Which operators carry a lower bound: 3 electrons in 3 orbitals of NC···H···NH₂ with H1 1.29 Å from C and 1.24 Å from N4

The reacting complex NC···H···NH₂, with H1 1.29 Å from C and 1.24 Å from N4, in a straight line. We keep 3 electrons in 3 localized ROHF/cc-pVDZ orbitals of the doublet, and freeze the other 20. Filled in the mean field: 1 = σ(H1–C). Half filled: 2 = p(N4). Empty: 3 = σ*(C–H1–N4).

Let a_p and b_p remove an up and a down electron from orbital p, and E_pq = a_p†a_q + b_p†b_q. Then H = Σ h_pq E_pq + ½ Σ (pq|rs) (E_pq E_rs − δ_qr E_ps) is defined by these rounded integrals, with h_pq = h_qp and (pq|rs) = (qp|rs) = (rs|pq). Any others are set to zero. That can drop small repulsion integrals. With that and the rounding, this H is only a model of the active space. Energies are in millihartree.
h11 = −1607, h22 = −1172, h33 = −723, h12 = 10, h13 = 33, h23 = −90
(11|11) = 629, (11|22) = 318, (11|33) = 579, (22|22) = 630, (22|33) = 426, (33|33) = 665
(12|12) = 42, (13|13) = 121, (23|23) = 45
(11|12) = 67, (11|13) = 16, (11|23) = 65, (22|12) = −77, (22|13) = −33, (22|23) = −78, (33|12) = 10, (33|13) = −71, (33|23) = 31
(12|13) = 40, (12|23) = 32, (13|23) = 12

E₀ is the lowest energy of this finite-basis H for N↑ = 2 up and N↓ = 1 down electrons. Write u_p = a_p†a_p and d_p = b_p†b_p for the occupations. ⟨H⟩ is linear in the moments, the expectation values of normal-ordered products, which make up the reduced density matrices (RDMs). As H is real, we can take the state to be real, so that a product and its adjoint have the same moment. Minimizing ⟨H⟩ over all values of the moments that meet a chosen set of necessary conditions is a semidefinite program, and gives a lower bound (the variational 2-RDM method, or bootstrap).

The N-representability conditions that we impose are:
- Sum rules: ⟨(N↑ − 2)X⟩ = ⟨(N↓ − 1)X⟩ = 0, where X is 1, a_p†a_q or b_p†b_q.
- Box bounds: a product of occupations has a moment between 0 and 1, and any other moment is within ±0.5.
- ⟨A†A⟩ ≥ 0 for each single operator A that is a product of one or two creators or annihilators.
- The square O†O has ⟨O†O⟩ ≥ 0 for every real combination O of the operators in a chosen basis, so that their moment matrix ⟨A†B⟩ is positive semidefinite. It has a block for each way of changing N↑ and N↓: a†a (with b†b and 1), a†b, b†a, aa, ba, bb, a†a†, a†b†, b†b†, a, b, a† and b†. Complete blocks give the P (pair), Q (hole pair) and G (particle–hole) conditions.

This H is small enough to diagonalize, so we do that first. To make a trial state, we take the main kets of the exact lowest state, and optimize and round their amplitudes. This trial state, which we don't normalize, gives an upper bound. In its kets, pq creates the singlet pair a_p†b_q† + a_q†b_p†, pp creates a_p†b_p†, and a lone p creates a_p†.
ψ = 500|11 2⟩ − 32|33 2⟩ + 19|23 1⟩ + 15|22 3⟩ + 11|22 1⟩ + 6|13 2⟩ + 4|33 1⟩
Its energy is U ≈ −3173.755, and its correlation energy, counted from its first ket, is 10.8. The orbitals hold 1.99, 1.00 and 0.01 electrons. By the gap we mean U minus the lower bound, and by a gain or loss a rise or fall of the lower bound. We also use E₀ to judge our progress and decide when to stop.

We start with all 79 operators in the basis. The bound is then −3173.760, and the gap is 0.005. Adding the T1 and T2 conditions as well, ⟨O†O + OO†⟩ ≥ 0 for every cubic O, would leave 0.005. The question is which of our operators the bound needs, if we let the gap grow to a limit of about 1.3. Choices are made before rounding, and ties or very near ties are broken arbitrarily. Gains, losses and computed bounds follow from the rounded gaps, so a very small gain or loss shows as zero. Moments, matrix entries, weights and other diagnostics are each rounded from unrounded values, so they can disagree in the last digits, or show as zero when small. Numbers are computed in floating point unless they are called proved. Proved bounds are rounded outwards, and the windows between them come from the printed numbers, as do percentages. By the minimizer we mean the optimal moments, taken near their analytic centre if they aren't unique.

Leaving aside the smallest blocks:
block | operators | gap without it | gap with no other block
a†a | 19 | 0.005 | 1.027
a†b | 9 | 0.005 | 0.005
b†a | 9 | 0.005 | 509
ba | 9 | 0.005 | 158.2
a†b† | 9 | 0.005 | 124.1

The dual solution is a certificate: it writes ⟨H⟩ as the bound plus nonnegative terms, such as weighted squares. A term's slack is its value in ψ, so the slacks add up to the gap and show where the bound, or ψ, falls short. In a tight certificate, an operator's square can therefore have a large weight only if the operator nearly annihilates ψ. A certificate's split into squares isn't unique, so squares that we quote in different places can come from different splits.

These are some of the certificate's main squares:
weight | operator | slack
880 | a1†b3 + 0.11 a2†b2 + 0.07 a3†b3 − 0.07 a3†b1 + … | 0.001
483 | a1†b2 + 0.14 a2†b2 − 0.11 a1†b1 + 0.07 a3†b2 + … | 0.0001
339 | b3a3 + 0.06 b1a1 − 0.05 b3a1 + 0.04 b2a2 + … | 0.0004
328 | a1†b1† + 0.1 a2†b1† + 0.07 a2†b3† + 0.06 a3†b3† + … | 0.0003
166 | b1†b3 + 0.12 a1†a3 + 0.06 a3†a1 + 0.05 a2†a1 + … | 0.0002
154 | a1†a3 + 0.06 b3†b1 + 0.05 b1†b2 + 0.04 u3 + … | 0.0002
106 | u1 + 0.82 d3 + 0.34 b2†b3 − 1.23 + … | 0.0001
To see why a1†b3 and a3†b1 go together, note that a1†b3|33 2⟩ = −a3†b1|11 2⟩. These kets have amplitudes −32 and 500 in ψ, so they cancel in a1†b3 − 0.064 a3†b1. Its square averages to 0 in ψ, against 0.0041 for a1†b3 alone.
Since a1†b2 puts an electron into the nearly full σ(H1–C), it nearly annihilates ψ, and its square averages to only 0.0009 there.
Note that b3a3|33 2⟩ = b1a1|11 2⟩. These kets have amplitudes −32 and 500 in ψ, so they cancel in b3a3 + 0.064 b1a1. Its square averages to 0.000064 in ψ, against 0.0041 for b3a3 alone.

We first remove the whole of blocks a†b, b†a, aa, ba, bb, a†a†, b†b†, a, b, a† and b†, which leaves a gap of 0.005. We then try removing each operator in turn, and drop u2, a3†a2 and d2, which add little. That leaves a gap of 0.005. From here we remove one operator at a time. Removing an operator is like adding an infinite ε to its diagonal entry in the moment matrix. As ε grows, the bound falls at the rate Z, the operator's diagonal entry in the certificate's Gram matrix. But Z shrinks as other operators take over, at first over the range r = −Z/(dZ/dε). So Zr is a rough guide to the loss. It is usually too low, and far too low if the others can't take over fully. One extra solve gives Z and r for every operator, from the interior-point solver's Hessian on the central path at a barrier weight of gap/200. The first time, we try every removal by solving again. After that we try the four with the least Zr, five at random, and those that lost least when last tried. We take the one that loses least, and the tables show it with a random sample of the others that we tried.

With 25 operators left, the gap is 0.005. We try 25 removals, and show 6.
operator | Z | r | Zr | loss
a2†a1 | 8.1 | 0.000041 | <0.001 | 0.005
a3†a1 | 1.8 | 0.077 | 0.14 | 2.068
d1 | 78 | 0.000003 | <0.001 | 0.016
b1†b3 | 557 | 0.0030 | 1.7 | 2.188
b2†b3 | 7.8 | 0.000082 | 0.001 | 2.599
a1†b1† | 607 | 0.000027 | 0.016 | 1.385
We remove a2†a1, which moves an electron from σ(H1–C) to p(N4).

With 24 operators left, the gap is 0.010. We try 10 removals, and show 7.
operator | Z | r | Zr | loss
1 | 213 | 0.000014 | 0.003 | 0.056
u1 | 70 | 0.000042 | 0.003 | 0.042
a1†a2 | 8.1 | 0.00019 | 0.002 | 0.015
u3 | 67 | 0.000025 | 0.002 | 0.020
d1 | 60 | 0.000024 | 0.001 | 0.019
a2†b3† | 28 | 0.00013 | 0.004 | 1.636
a3†b3† | 2.3 | 0.0048 | 0.011 | 0.941
We remove a1†a2, which moves an electron from p(N4) to σ(H1–C).

With 23 operators left, the gap is 0.025. We try 9 removals, and show 7.
operator | Z | r | Zr | loss
u3 | 60 | 0.000070 | 0.004 | 0.016
d1 | 70 | 0.000080 | 0.006 | 0.017
b2†b1 | 1.6 | 0.060 | 0.10 | 0.267
b2†b3 | 10 | 0.00040 | 0.004 | 3.14
d3 | 60 | 0.000081 | 0.005 | 12.72
a1†b3† | 54 | 0.00011 | 0.006 | 72.0
a3†b1† | 352 | 0.00040 | 0.14 | 0.037
We remove u3, which counts the up electrons in σ*(C–H1–N4). That makes a3†b3† matter more: its loss rises from 1.138 to 1.529.

With 22 operators left, the gap is 0.041. We try 10 removals, and show 6.
operator | Z | r | Zr | loss
1 | 29 | 0.0018 | 0.052 | 0.128
u1 | 15 | 0.00064 | 0.010 | 0.017
d1 | 3.0 | 0.00086 | 0.003 | 0.004
b1†b2 | 21 | 0.020 | 0.42 | 0.212
b3†b1 | 3.4 | 0.43 | 1.5 | 0.587
a1†b3† | 41 | 0.00072 | 0.030 | 72.1
We remove d1, which counts the down electrons in σ(H1–C). That makes u1 matter more: its loss rises from 0.017 to 0.130.

With 21 operators left, the gap is 0.045. We try 11 removals, and show 8.
operator | Z | r | Zr | loss
1 | 28 | 0.0021 | 0.059 | 0.129
u1 | 29 | 0.0020 | 0.058 | 0.130
b1†b2 | 23 | 0.076 | 1.7 | 0.243
b1†b3 | 531 | 0.024 | 13 | 2.241
b3†b2 | 4.6 | 0.0094 | 0.043 | 3.68
a2†b2† | 393 | 0.00086 | 0.34 | 233.9
a2†b3† | 35 | 0.026 | 0.91 | 182.3
a3†b1† | 387 | 0.017 | 6.6 | 98.9
We remove the constant.

With 20 operators left, the gap is 0.174. We try 12 removals, and show 5.
operator | Z | r | Zr | loss
u1 | 0.34 | 0.57 | 0.19 | 0.437
b1†b2 | 24 | 0.038 | 0.91 | 0.268
b2†b1 | 1.6 | 1.0 | 1.6 | 1.208
b3†b2 | 4.8 | 0.0065 | 0.031 | 3.68
a1†b3† | 79 | 0.0042 | 0.33 | 98.4
We remove b1†b2, which moves an electron from p(N4) to σ(H1–C).
The new minimizer has ⟨b2†b3⟩ = 0.0041 (0.0028 in ψ; coefficient −180 in ⟨H⟩, counting every term with this moment). For A = b1†b3, B = b1†b2 and C = a3†a1,
⟨A†A⟩ = ⟨d3⟩ − ⟨d1d3⟩ = 0.0049
⟨A†B⟩ = ⟨b2†b3⟩ − ⟨d1b2†b3⟩ = 0.0041, ⟨B†B⟩ = ⟨d2⟩ − ⟨d1d2⟩ = 0.0035
⟨A†C⟩ = ⟨a1†b1†b3a3⟩ = −0.065, ⟨B†C⟩ = ⟨a1†b1†b2a3⟩ = −0.028, ⟨C†C⟩ = ⟨u1⟩ − ⟨u1u3⟩ = 0.99
So O = A − 0.7B + 0.05C has ⟨O†O⟩ = −0.0012, against 0.00051 in ψ.

With 19 operators left, the gap is 0.442. We try 9 removals, and show 5.
operator | Z | r | Zr | loss
u1 | 0.46 | 1.3 | 0.60 | 0.666
b1†b3 | 521 | 0.0079 | 4.1 | 1.931
b2†b1 | 1.8 | 0.89 | 1.6 | 1.329
b2†b3 | 5.0 | 0.011 | 0.055 | 5.64
a1†b3† | 78 | 0.0050 | 0.39 | 98.9
We remove u1, which counts the up electrons in σ(H1–C). That makes a3†b3† matter more: its loss rises from 2.047 to 4.73.
The new minimizer has ⟨u1b1†b3⟩ = −0.038 (−0.026 in ψ; coefficient 32 in ⟨H⟩), ⟨a1†b1†b3a3⟩ = −0.067 (−0.064 in ψ; coefficient 242 in ⟨H⟩), ⟨u1⟩ = 0.99, ⟨d3⟩ = 0.0047, ⟨u1u3⟩ = 0.00 and ⟨d1d3⟩ = 0. For O = b1†b3 + 0.07 a3†a1 + 0.04 u1,
⟨O†O⟩ = [⟨d3⟩ − ⟨d1d3⟩] + 0.0049[⟨u1⟩ − ⟨u1u3⟩] + 0.0016⟨u1⟩ + 0.14⟨a1†b1†b3a3⟩ + 0.08⟨u1b1†b3⟩ = 0.00470 + 0.00485 + 0.00158 − 0.00938 − 0.00304 = −0.00129, against 0.00030 in ψ.

Every removal that we try now would take the gap past our limit, so we stop. A check of all the removals shows that the cheapest, of b3†b1, would raise it to 1.875. We end with these 18 operators, for which the bound is −3174.863 and the gap is 1.108:
Complete blocks: a†b†
Block a†a: a1†a3, a2†a3, a3†a1, b1†b3, b2†b1, b2†b3, b3†b1, b3†b2, d3

Losses don't add. Two operators that can stand in for each other lose more together than the sum, and two that need each other lose less. We try a random 40 of the 141 pairs that share an orbital or a block. These are the three that lose most relative to the sum, the two that lose least, and three more at random:
A | B | without A | without B | without both
a2†a3 | a3†b2† | 21.92 | 1.571 | 188.4
a3†a1 | b1†b3 | 1.388 | 1.776 | 1.780
a3†a1 | a1†b2† | 1.388 | 177.0 | 184.1
b2†b1 | a3†b2† | 0.945 | 1.571 | 69.9
b2†b3 | a3†b2† | 5.43 | 1.571 | 46.8
b3†b2 | d3 | 102.3 | 109.0 | 118.8
b3†b2 | a3†b1† | 102.3 | 175.4 | 277.2
a1†b1† | a1†b2† | 175.9 | 177.0 | 513

For comparison, a greedy search upwards from an empty basis picks these, with the gap after each: a1†b1†, a1†b3†, a2†b1† and a3†b1† → 1259; a1†b2†, a2†b2† and a3†b2† → 601; a3†b3† → 385; a2†b3† → 124.1; a3†b2 and a3†b3 → 27.06; a2†b2 → 8.91; a1†b2 → 6.16; a2†b3 → 3.63; a3†b1 → 2.388; a1†b3 → 0.010; a1†b1 → 0.005.

For a proof in whole numbers, we take the conditions that we chose, and leave out operators or split blocks wherever that loses little. We then search for whole numbers near their sum-of-squares certificate for 10⟨H⟩, by lattice reduction and simulated annealing. Each Gram matrix Z below is given by its lower triangle. It is positive semidefinite, since in Gaussian elimination every pivot is positive, and so Σ Z_AB ⟨A†B⟩ ≥ 0.

a1†a3: 7564
b1†b3: 2146 4238
a2†a3: 20 184 3879
d3: −316 −2041 1018 1680
b3†b2: 90 1600 439 −1014 976
b2†b3: −61 −125 423 158 0 97
b3†b1: 510 107 90 30 −6 6 37
a3†a1: 143 290 11 −142 110 −8 7 20
b2†b1: 215 61 195 46 21 22 19 4 16
Pivots: 7564, 3629, 3870, 297, 16, 28, 0.01, 0.010, 0.004

a1†b1†: 5844
a2†b2†: 420 4701
a2†b1†: 620 −876 3488
a3†b1†: 531 320 1394 3439
a1†b3†: 762 320 400 −943 1048
a1†b2†: 564 −820 420 396 356 836
a2†b3†: 400 −1074 272 −64 50 320 327
a3†b3†: 410 11 30 −108 119 38 36 36
a3†b2†: 185 −36 125 −6 71 41 27 16 11
Pivots: 5844, 4671, 3241, 2775, 382, 60, 16, 0.04, 0.03

Sum rules: (N↑ − 2)(−6655 + 3612 u1 − 1300 a1†a3 − 843 u2 + 500 a2†a3 + 8532 u3 + 2351 d1 + 212 b1†b2 − 1204 b1†b3 + 4249 d2 + 588 b2†b3 + 6592 d3) + (N↓ − 1)(1350 − 1905 u1 + 100 a1†a2 − 742 a1†a3 − 2659 u2 − 1488 a2†a3 − 1617 d1 − 394 b1†b2 − 1256 b1†b3 − 5621 d2 + 538 b2†b3 + 390 d3)
Subtract the averages of all these from 10⟨H⟩. For example, these coefficients of 10⟨H⟩ split as follows:
⟨a1†a3⟩: 660 = −1382 (a†b†) + 2042 (sum rules)
⟨b1†b3⟩: 660 = 104 (a†a) − 1852 (a†b†) + 2408 (sum rules)
⟨u1b1†b2⟩: 1340 = 1128 (a†b†) + 212 (sum rules)
⟨u2a1†a3⟩: −1300 = −1300 (sum rules)
⟨a1†b1†b2a3⟩: 800 = 430 (a†a) + 370 (a†b†)
⟨a1†b1†b3a3⟩: 2420 = 1600 (a†a) + 820 (a†b†)
⟨u2b1†b2⟩: −1540 = −1752 (a†b†) + 212 (sum rules)
⟨u2b1†b3⟩: −660 = 544 (a†b†) − 1204 (sum rules)
⟨a2†b1†b2a3⟩: 640 = 390 (a†a) + 250 (a†b†)
The remainder is −31690 − 51⟨u2⟩ − 9⟨u1u2⟩ + 20⟨u1u3⟩ + 55⟨u1d3⟩ + 9⟨u2d2⟩ + 22⟨u3d3⟩ + 10014⟨d1d2⟩ + 10082⟨d1d3⟩ + 10114⟨d2d3⟩, which by the box bounds is at least −31750.
So E₀ ≥ −31750/10. The computed bound was −3174.863, so this shorter proof gives up 0.137.

With the trial state, we have proved −3175.000 ≤ E₀ ≤ −3173.755, a window of 1.245, or 12% of ψ's correlation energy. Our earlier diagonalization gave E₀ ≈ −3173.760, so the lower bound is off by 1.240 and the upper by 0.005.